Bosons with three-body repulsion on the square-kagome lattice at filling 1

Each site of the infinite square-kagome lattice (a square array of squares of A sites, whose facing sides form triangles with a shared tip B) holds any number of bosons, n = b†b. An A site (2/3 of all) has 2 square bonds and 2 tip bonds, and a B site has 4 tip bonds.
H = −Σ_square K_ij − ¼ Σ_tip K_ij + Σ u_i, with K_ij = b_i†b_j + h.c. and u = n(n − 1) + (8/3)n(n − 1)(n − 2).
Bound e, the lowest energy per site at mean density ⟨n⟩ = 1.

Bounds and percentage ranges are rounded outwards (lower ends down, upper ends up), and the tail's coefficients down. Gaps and other percentages come from the printed numbers.

Anderson's bound writes H as a sum of overlapping cluster Hamiltonians h, each at least its lowest level. A chemical potential handles the density: replacing u by v = u − 0.3n shifts e by −0.3. Each h conserves N = Σ n, so small N can be diagonalized (levels at or near the minimum are rounded down, to certified floors). For the tail of large N, h is bounded by a sum of one-site floors, since ±K_ij ≤ n_i + n_j.
A square bond has h = −K₁₂ + 0.4(v₁ + v₂). On |1, 1⟩, |2, 0⟩ (symmetrized) it is [−0.24, −2; −2, 0.56]. For N = 0…4 the lowest levels are 0, −1.12, −1.8797, −1.852, −0.295. For whole n the floor is (16/15)n³ − 2.8n² + (46/75)n ≥ 8n − 18.56 on each end, so h ≥ 8N − 37.12, which is at least 2.88 from N = 5 on.
A tip bond, from A to B, has h = −¼K₁₂ + 0.1v₁ + ¼v₂. On |0, 2⟩, |1, 1⟩, |2, 0⟩ it is [0.35, −¼√2, 0; −¼√2, −0.105, −¼√2; 0, −¼√2, 0.14]. For N = 0…4 the lowest levels are 0, −0.304, −0.465, −0.383, 0.206. For whole n the floor is (4/15)n³ − 0.7n² + (23/150)n ≥ 2n − 4.64 on A and (2/3)n³ − 1.75n² + (91/120)n ≥ 2n − 4.15 on B, so h ≥ 2N − 8.79, which is at least 1.21 from N = 5 on.
So e ≥ 0.3 + 2/3 × (−1.8797) + 4/3 × (−0.465) ≥ −1.574.

For the star of bonds around an A site, let h be 0.66u − 0.05n at the centre, plus the mean of 0.34u + 0.24n − K over its 2 square neighbours, plus the mean of 0.5u + 0.095n − 0.5K over its 2 tip neighbours. For N = 0…7 the lowest levels are 0, −0.767, −1.254, −1.535, −1.667, −1.665, −1.509, −1.144, and none is below −0.545 from there to N = 10. For whole n the floor is 1.76n³ − 4.62n² + 1.31n ≥ 3n − 7.78 on the centre, (34/75)n³ − 1.19n² + (107/300)n ≥ 3n − 6.42 on each of 2 tips and (2/3)n³ − 1.75n² + 0.88083n ≥ 3n − 5.9051 on each of 2 tips, so h ≥ 3N − 32.4302, which is at least 0.5698 from N = 11 on. The stars add up to H with u replaced by u + 0.19n, so e ≥ −0.19 + 2/3 × (−1.667) ≥ −1.302.

Trial states bound e from above. The best Gutzwiller product of one-site states that was found has probabilities P(0), P(1), … ≈ 0.198, 0.545, 0.251, 0.006, <0.001, … with |⟨b⟩| = 0.92 on A, and 0.260, 0.612, 0.127, 0.001, <0.001, … with |⟨b⟩| = 0.81 on B. From its unrounded amplitudes, on-site energy 0.5156 and hopping −1.6255 give e ≤ −1.109. Products of clusters of 2 and 1 sites, holding 1/2 of the square bonds, give −1.139. Those of 3 sites, holding 1/2 of the square bonds and 1/2 of the tip bonds, give −1.146. Those of 4 and 1 sites, holding all the square bonds, give −1.186.

In the table, a cluster's bonds first have equal weights within a class, each with its share of its ends. Then each u, n and bond gets its own weight. The chemical potential is optimized for every entry. Sectors up to the listed N (lower for a row's smaller clusters) are certified one by one, on symmetric states, which hold the lowest level by Perron–Frobenius. A star's rim is the bonds among its tips. 'With all neighbours' adds every adjacent site, and all bonds among them. Gaps from the reweighted bounds to −1.186 are relative to T = 1.69, the size of the hopping energy in the cluster product.
clusters | sites | N ≤ | states in the largest sector | e ≥ (equal) | e ≥ (reweighted) | gap | seconds
bonds | 2, 2 | 24 | 25 | −1.572 | −1.562 | 22% | 0.1
triangles | 3 | 8 | 25 | −1.442 | −1.442 | 15% | 0.03
4-rings + tip bonds | 4, 2 | 10 | 47 | −1.422 | −1.399 | 13% | 0.08
stars | 5, 5 | 13 | 756 | −1.322 | −1.301 | 6.8% | 0.6
stars with their rims | 5, 5 | 13 | 1204 | −1.344 | −1.301 | 6.8% | 0.8
bonds with all neighbours | 7, 7 | 17 | 57882 | −1.284 | −1.258 | 4.3% | 360

For the bonds with all neighbours, leaving the weights of n, of u or of the bonds unoptimized gives −1.259, −1.275 or −1.281. With all weights free, also making equivalent sites agree on every P(n) up to n = 4 is inconclusive, as that search ended with a weaker bound. Thus −1.258 ≤ e ≤ −1.186, and the Gutzwiller bound is too high by 4.5% to 8.9% of T.

With the hopping scaled by s, using reweighted stars with their rims:
s | e ≥ | Gutzwiller e ≤ | its largest |⟨b⟩|
1/4 | −0.128 | −0.050 | 0.70
1/2 | −0.464 | −0.347 | 0.86
3/4 | −0.868 | −0.713 | 0.90
5/4 | −1.751 | −1.524 | 0.94
3/2 | −2.213 | −1.953 | 0.96
2 | −3.164 | −2.842 | 0.98
As e is concave in s, the true hopping energy at s = 1 is at least (−3.164 + 1.186)/1 = −1.978 and at most (−1.186 + 0.464)/0.5 = −1.444.